The magnetization curve of the spin-½ Heisenberg orthogonal-dimer chain

Each cell n ∈ ℤ has spins aₙ, bₙ, cₙ and dₙ of length ½ (ħ = 1), and

H = H₀ − h Sᶻ_total, with H₀ = Σₙ [aₙ·bₙ + aₙ·cₙ + bₙ·dₙ + cₙ·dₙ + bₙ·cₙ + dₙ·aₙ₊₁].

Bound M, the ground state's Sᶻ per cell, for h ≥ 0.

Bounds on energies, M and h are rounded outwards (lower ones down, upper ones up). Widths come from the printed bounds.

Let e(h) be the ground-state energy per cell. At h = 0.5, the translates of

K = a₂·b₂ + a₂·c₂ + b₂·d₂ + c₂·d₂ + b₂·c₂ + 0.5 d₁·a₂ + 0.5 d₂·a₃ − 0.5 aᶻ₂ − 0.5 bᶻ₂ − 0.5 cᶻ₂ − 0.5 dᶻ₂

add up to H. The lowest sectors of K begin at −1.839 for total Sᶻ = −1 (15 states), −1.891 for 0 (20), −1.9113 for 1 (15) and −1.158 for 2 (6). So e(0.5) ≥ −1.912.

Below, L ≤ e comes in the same way from clusters of up to ten spins, with the best added operator that cancels between translates. These are separate certificates, which are not printed, and L(0.5) = −1.8448 improves on the bound from K. A matrix-product state with ⟨H₀⟩ ≤ ε and magnetization m (both rounded safely) gives e ≤ U = ε − hm, rounded up. Reversing all spins shows that M ≥ 0 for h > 0. A ground state at h is a trial state at h′, so (h′ − h)M ≤ U(h) − L(h′), and the best h′ on each side gives the last column. A cluster certificate proves M = 2 for h > 2.619.

h | ε | m | U | L | proved M
0 | −1.8389 | 0 | −1.8389 | −1.844 | within ±0.012
0.25 | −1.8389 | 0 | −1.8389 | −1.8441 | 0 to 0.024
0.5 | −1.8389 | 0 | −1.8389 | −1.8448 | 0 to 0.21
0.75 | −1.6242 | 0.3252 | −1.8681 | −1.89 | 0.09 to 0.58
1 | −1.407 | 0.5768 | −1.9838 | −2.012 | 0.37 to 0.79
1.25 | −1.2245 | 0.7399 | −2.1493 | −2.18 | 0.54 to 0.94
1.5 | −1.0293 | 0.8818 | −2.352 | −2.386 | 0.68 to 1.06
1.75 | −0.8424 | 1 | −2.5924 | −2.617 | 0.82 to 1.16
2 | −0.5599 | 1.1484 | −2.8567 | −2.88 | 0.95 to 1.33
2.25 | −0.163 | 1.3348 | −3.1663 | −3.189 | 1.14 to 1.52
2.5 | 0.4944 | 1.6102 | −3.5311 | −3.544 | 1.36 to 1.88
2.75 | 1.5 | 2 | −4 | −4 | 2

The trial energy −1.8389 exceeds L(0.5) by at most 0.0059, so M ≤ 0.0059/(0.5 − h) below 0.5. For 0 < h ≤ 0.375, this keeps M within 0 to 0.048. The trial state at h = 0 has, averaged over n, ⟨aₙ·bₙ⟩ = −0.475, ⟨aₙ·cₙ⟩ = −0.475, ⟨bₙ·dₙ⟩ = −0.475, ⟨cₙ·dₙ⟩ = −0.475, ⟨bₙ·cₙ⟩ = 0.250 and ⟨dₙ·aₙ₊₁⟩ = −0.191.

At h = 0.25, the rows 0 and 0.5 give (−1.844 + 1.8389)/0.25 ≤ M ≤ (−1.8389 + 1.8448)/0.25. That interval depends on the cluster (a run of sites in the order a₁, b₁, c₁, d₁, a₂, …) as follows.

best of up to three clusters of each length, by the sum of both L | L(0) | L(0.5) | M(0.25) | width, as a part of saturation | time
a₁…a₂ | −1.952 | −2.009 | 0 to 0.69 | 35% | 0.1 s
b₁…c₂ | −1.915 | −2.024 | 0 to 0.75 | 38% | 0.1 s
a₁…c₂ | −1.861 | −1.87 | 0 to 0.13 | 6.5% | 0.3 s
a₁…d₂ | −1.861 | −1.862 | 0 to 0.093 | 4.7% | 0.5 s
a₁…a₃ | −1.8464 | −1.8468 | 0 to 0.032 | 1.6% | 1 s
first table (up to 10 spins) | −1.844 | −1.8448 | 0 to 0.024 | 1.2% | 9 s

The rounded table can't prove an exactly flat plateau, but it limits how wide one can be. A state of magnetization M has ⟨H₀⟩ ≥ L + hM for every row of the first table. To be a ground state it must lie at or below every trial energy, which is possible only between the fields listed here for chosen values of M.

M | ⟨H₀⟩ ≥ | lowest h | highest h
0 | −1.844 | 0 | (−1.6242 + 1.844)/0.3252 ≤ 0.68
1 | −0.867 | (−0.867 + 1.2245)/(1 − 0.7399) ≥ 1.37 | (−0.5599 + 0.867)/(1.1484 − 1) ≤ 2.07